Anticommuting sets for the Majorana–Hubbard model on the complete bipartite graph of 2 + 4 sites

The γᵢ are Hermitian, with γᵢγⱼ + γⱼγᵢ = 2δᵢⱼ, and act on 8 states, of both fermion parities. A string is a Hermitian product such as iγ₁γ₂, and squares to 1. Enclose the lowest eigenvalue E₀ of
  H = −2iγ₁γ₃ − 2iγ₁γ₄ − 2iγ₁γ₅ − 2iγ₁γ₆ − 2iγ₂γ₃ − 2iγ₂γ₄ − 2iγ₂γ₅ − 2iγ₂γ₆ + 3γ₁γ₂γ₃γ₄ + 3γ₁γ₂γ₃γ₅ + 3γ₁γ₂γ₃γ₆ + 3γ₁γ₂γ₄γ₅ + 3γ₁γ₂γ₄γ₆ + 3γ₁γ₂γ₅γ₆

Bounds are rounded outwards (lower ones down, upper ones up). Percentages come from the rounded numbers as printed.

Giving each term its own lowest eigenvalue, E₀ ≥ −34. These terms anticommute:
  iγ₁γ₃ with iγ₁γ₄, iγ₁γ₅, iγ₁γ₆, iγ₂γ₃, γ₁γ₂γ₄γ₅, γ₁γ₂γ₄γ₆, γ₁γ₂γ₅γ₆
  iγ₁γ₄ with iγ₁γ₅, iγ₁γ₆, iγ₂γ₄, γ₁γ₂γ₃γ₅, γ₁γ₂γ₃γ₆, γ₁γ₂γ₅γ₆
  iγ₁γ₅ with iγ₁γ₆, iγ₂γ₅, γ₁γ₂γ₃γ₄, γ₁γ₂γ₃γ₆, γ₁γ₂γ₄γ₆
  iγ₁γ₆ with iγ₂γ₆, γ₁γ₂γ₃γ₄, γ₁γ₂γ₃γ₅, γ₁γ₂γ₄γ₅
  iγ₂γ₃ with iγ₂γ₄, iγ₂γ₅, iγ₂γ₆, γ₁γ₂γ₄γ₅, γ₁γ₂γ₄γ₆, γ₁γ₂γ₅γ₆
  iγ₂γ₄ with iγ₂γ₅, iγ₂γ₆, γ₁γ₂γ₃γ₅, γ₁γ₂γ₃γ₆, γ₁γ₂γ₅γ₆
  iγ₂γ₅ with iγ₂γ₆, γ₁γ₂γ₃γ₄, γ₁γ₂γ₃γ₆, γ₁γ₂γ₄γ₆
  iγ₂γ₆ with γ₁γ₂γ₃γ₄, γ₁γ₂γ₃γ₅, γ₁γ₂γ₄γ₅
  γ₁γ₂γ₃γ₄ with γ₁γ₂γ₃γ₅, γ₁γ₂γ₃γ₆, γ₁γ₂γ₄γ₅, γ₁γ₂γ₄γ₆
  γ₁γ₂γ₃γ₅ with γ₁γ₂γ₃γ₆, γ₁γ₂γ₄γ₅, γ₁γ₂γ₅γ₆
  γ₁γ₂γ₃γ₆ with γ₁γ₂γ₄γ₆, γ₁γ₂γ₅γ₆
  γ₁γ₂γ₄γ₅ with γ₁γ₂γ₄γ₆, γ₁γ₂γ₅γ₆
  γ₁γ₂γ₄γ₆ with γ₁γ₂γ₅γ₆
A sum Σ aP of mutually anticommuting strings squares to Σ a², so it is at least −√(Σ a²). Splitting the terms into such groups,
  −2iγ₁γ₃ − 2iγ₂γ₃ ≥ −√(4 + 4) = −2√2
  −2iγ₁γ₄ − 2iγ₂γ₄ + 3γ₁γ₂γ₃γ₅ + 3γ₁γ₂γ₃γ₆ + 3γ₁γ₂γ₅γ₆ ≥ −√(4 + 4 + 9 + 9 + 9) = −√35
  3γ₁γ₂γ₃γ₄ − 2iγ₁γ₅ − 2iγ₂γ₅ + 3γ₁γ₂γ₄γ₆ ≥ −√(9 + 4 + 4 + 9) = −√26
  3γ₁γ₂γ₄γ₅ − 2iγ₁γ₆ − 2iγ₂γ₆ ≥ −√(9 + 4 + 4) = −√17
and E₀ ≥ −2√2 − √17 − √26 − √35 ≥ −17.9667.

Putting a = ⟨P⟩ gives Σ⟨P⟩² ≤ 1 on any such set. These inequalities can be added with weights, even where the sets overlap. The weighted sets
  1 × {iγ₁γ₆, iγ₂γ₆, γ₁γ₂γ₃γ₄, γ₁γ₂γ₃γ₅, γ₁γ₂γ₄γ₅}
  1 × {iγ₁γ₅, iγ₂γ₅, γ₁γ₂γ₃γ₄, γ₁γ₂γ₃γ₆, γ₁γ₂γ₄γ₆}
  1 × {iγ₁γ₃, iγ₂γ₃, γ₁γ₂γ₄γ₅, γ₁γ₂γ₄γ₆, γ₁γ₂γ₅γ₆}
  1 × {iγ₁γ₄, iγ₂γ₄, γ₁γ₂γ₃γ₅, γ₁γ₂γ₃γ₆, γ₁γ₂γ₅γ₆}
add up to ⟨iγ₁γ₃⟩² + ⟨iγ₁γ₄⟩² + ⟨iγ₁γ₅⟩² + ⟨iγ₁γ₆⟩² + ⟨iγ₂γ₃⟩² + ⟨iγ₂γ₄⟩² + ⟨iγ₂γ₅⟩² + ⟨iγ₂γ₆⟩² + 2⟨γ₁γ₂γ₃γ₄⟩² + 2⟨γ₁γ₂γ₃γ₅⟩² + 2⟨γ₁γ₂γ₃γ₆⟩² + 2⟨γ₁γ₂γ₄γ₅⟩² + 2⟨γ₁γ₂γ₄γ₆⟩² + 2⟨γ₁γ₂γ₅γ₆⟩² ≤ 4. By Cauchy–Schwarz, with each squared coupling divided by its coefficient in that sum,
  ⟨H⟩² ≤ 4·(4 + 4 + 4 + 4 + 4 + 4 + 4 + 4 + 9/2 + 9/2 + 9/2 + 9/2 + 9/2 + 9/2) = 236,
so E₀ ≥ −2√59 ≥ −15.3623.

For an upper bound, start from the uniform mixture with iγ₂γ₄ = iγ₁γ₆ = 1. With c = cos θ and s = sin θ, U = exp(iθG/2) has U†PU = cP + i·sPG if P anticommutes with G. Apply U in turn for
  G = iγ₃γ₄, c₁ = 21/29, s₁ = −20/29
  G = iγ₅γ₆, c₂ = 21/29, s₂ = −20/29
  G = iγ₄γ₆, c₃ = 15/17, s₃ = −8/17
Only products of the fixed strings have nonzero means in the starting state, so ⟨iγ₁γ₃⟩ = ⟨iγ₂γ₅⟩ = 0, ⟨iγ₁γ₄⟩ = −c₂s₃ = 168/493, ⟨iγ₁γ₅⟩ = −s₂ = 20/29, ⟨iγ₁γ₆⟩ = c₂c₃ = 315/493, ⟨iγ₂γ₃⟩ = −s₁ = 20/29, ⟨iγ₂γ₄⟩ = c₁c₃ = 315/493, ⟨iγ₂γ₆⟩ = c₁s₃ = −168/493, ⟨γ₁γ₂γ₃γ₄⟩ = −s₁c₂s₃ = −3360/14297, ⟨γ₁γ₂γ₃γ₅⟩ = −s₁s₂ = −400/841, ⟨γ₁γ₂γ₃γ₆⟩ = s₁c₂c₃ = −6300/14297, ⟨γ₁γ₂γ₄γ₅⟩ = c₁s₂c₃ = −6300/14297, ⟨γ₁γ₂γ₄γ₆⟩ = −c₁c₂ = −441/841, ⟨γ₁γ₂γ₅γ₆⟩ = −c₁s₂s₃ = −3360/14297. This gives ⟨H⟩ = −2·(168/493) − 2·(20/29) − 2·(315/493) − 2·(20/29) − 2·(315/493) − 2·(−168/493) + 3·(−3360/14297) + 3·(−400/841) + 3·(−6300/14297) + 3·(−6300/14297) + 3·(−441/841) + 3·(−3360/14297) ≤ −12.3683.

Hence −15.3623 ≤ E₀ ≤ −12.3683, a gap of 24% of the trial energy's depth below the spectrum's mean (at 0). Numerically (uncertified) E₀ ≈ −12.8062, so the lower bound has 85% of the slack.